The Lipkin–Meshkov–Glick model with 80 fermions: bounds from sums of squares

80 fermions occupy two 80-fold levels a distance 150 apart, in the multiplet of largest quasi-spin. They have the pair-scattering term −(S₊² + S₋²)/2, an exchange term −(S_x² + S_y²) and a one-body mixing −4 S_x. On the 81 states of S = 40, with [S_x, S_y] = iS_z,
H = −2 S_x² − 4 S_x + 150 S_z.
Bound the lowest eigenvalue E.

Bounds are rounded outwards (lower ones down, upper ones up). Gaps and percentages come from the printed numbers, unless stated otherwise.

A coherent state along the unit vector n has ⟨S_x²⟩ = 1580 n_x² + 20, so ⟨H⟩ = −3160 n_x² − 160 n_x + 6000 n_z − 40. At n = (0.44, 0, −√0.8064), E ≤ −6110.1. At the unrounded minimum the curvatures of ⟨H⟩/S are 39.74 and 167.1, so harmonic fluctuations would lower its −6110.16 by (√167.1 − √39.74)²/4, to −6121.13 (uncertified). With m the projection on the unrounded best n, the states m = 39 and 38 lie 103 and 208 above m = 40, and |⟨40|H|38⟩| ≈ 45.3. Mixing m ≥ 38 gives E ≤ −6119.65, m ≥ 36 gives E ≤ −6121.30, m ≥ 32 gives E ≤ −6121.99 and m ≥ 24 gives E ≤ −6122.11.

Berezin–Lieb. H is an integral over coherent-state projectors, which resolve the identity, of a function found by S_x → 41 n_x and S_x² → 41·41.5 n_x² − 20.5. So E is at least that function's minimum on the sphere. The function is −3403 n_x² − 164 n_x + 6150 n_z + 41. Adding 3573.15 (n² − 1) and completing squares, E ≥ 41 − 3573.15 − 82²/170.15 − 3075²/3573.15 ≥ −6218.0.

Real squares. Adding 2.1 times the Casimir S_x² + S_y² + S_z² = 1640 gives H + 3444 = 0.1 S_x² + 2.1 S_y² + 2.1 S_z² − 4 S_x + 150 S_z. Completing each square, E ≥ −3444 − 2²/0.1 − 75²/2.1 ≥ −6162.6. Equality would need the sharp values S_x = 20, S_y = 0 and S_z ≈ −35.7, against ΔS_x ΔS_y ≥ |⟨S_z⟩|/2 ≈ 17.85.

Complex squares are positive too, and bring in the commutators:
A = 0.064 S_x − 0.132 iS_y − 1.0385, A†A = 0.004096 S_x² + 0.017424 S_y² − 0.132928 S_x + 0.008448 S_z + 1.07848225,
B = 2.064 S_z − 1.923 iS_y + 74.934, B†B = 3.697929 S_y² + 4.260096 S_z² − 3.969072 S_x + 309.327552 S_z + 5615.104356.
With 2.064 times the Casimir,
H + 3384.96 = 0.064 S_x² + 2.064 S_y² + 2.064 S_z² − 4 S_x + 150 S_z = A†A/0.064 + B†B/2.064 + r S_y² − 1.0385²/0.064 − 74.934²/2.064,
where r = 2.064 − 0.132²/0.064 − 1.923²/2.064 ≈ 0.00012 > 0. So E ≥ −3384.96 − 1.0385²/0.064 − 74.934²/2.064 ≥ −6122.31.

Diagonalization gives E ≤ −6122.1141, which is about 12.0 below the best coherent state's −6110.16. Gaps are shares of that 12.0. The ground state's unrounded moments give ⟨A†A/0.064⟩ ≈ 0.12, ⟨B†B/2.064⟩ ≈ 0.071 and ⟨r S_y²⟩ ≈ 0.0011. The harmonic estimate is too high by 8.2%. The best sums of squares of polynomials of degree d in the spin give these bounds, beside the (uncertified) moments of their dual solutions. Each row has its own certificate, which isn't printed, so d = 1 can beat the rounded squares above.
d | operators | E ≥ | gap | ⟨S_x²⟩ | ⟨S_y²⟩ | ⟨S_z²⟩ | ⟨S_x⟩ | ⟨S_z⟩ | time
1 | 4 | −6122.3054 | 1.6% | 304.92 | 8.77 | 1326.31 | 16.35 | −36.31 | 30 ms
2 | 9 | −6122.1161 | 0.017% | 306.96 | 8.95 | 1324.08 | 16.38 | −36.28 | 90 ms
3 | 16 | −6122.1142 | 0.00083% | 306.97 | 8.95 | 1324.08 | 16.38 | −36.28 | 0.2 s
exact | – | −6122.1142 | – | 306.97 | 8.95 | 1324.08 | 16.38 | −36.28 | –

For other spins, with the linear terms multiplied by S/40, the energy, that scale and each method's gap are below. The row S = 40 uses the figures above, and the others unrounded ones.
S | E ≤ | scale | Berezin–Lieb | real squares | d = 1 | d = 2
10 | −391.9 | 3.87 | 639% | 231% | 63% | 0.062%
20 | −1542.4 | 6.79 | 710% | 283% | 9.7% | 0.055%
40 | −6122.1 | 12.0 | 799% | 337% | 1.6% | 0.017%
80 | −24398.8 | 22.4 | 853% | 370% | 0.64% | ≤0.01%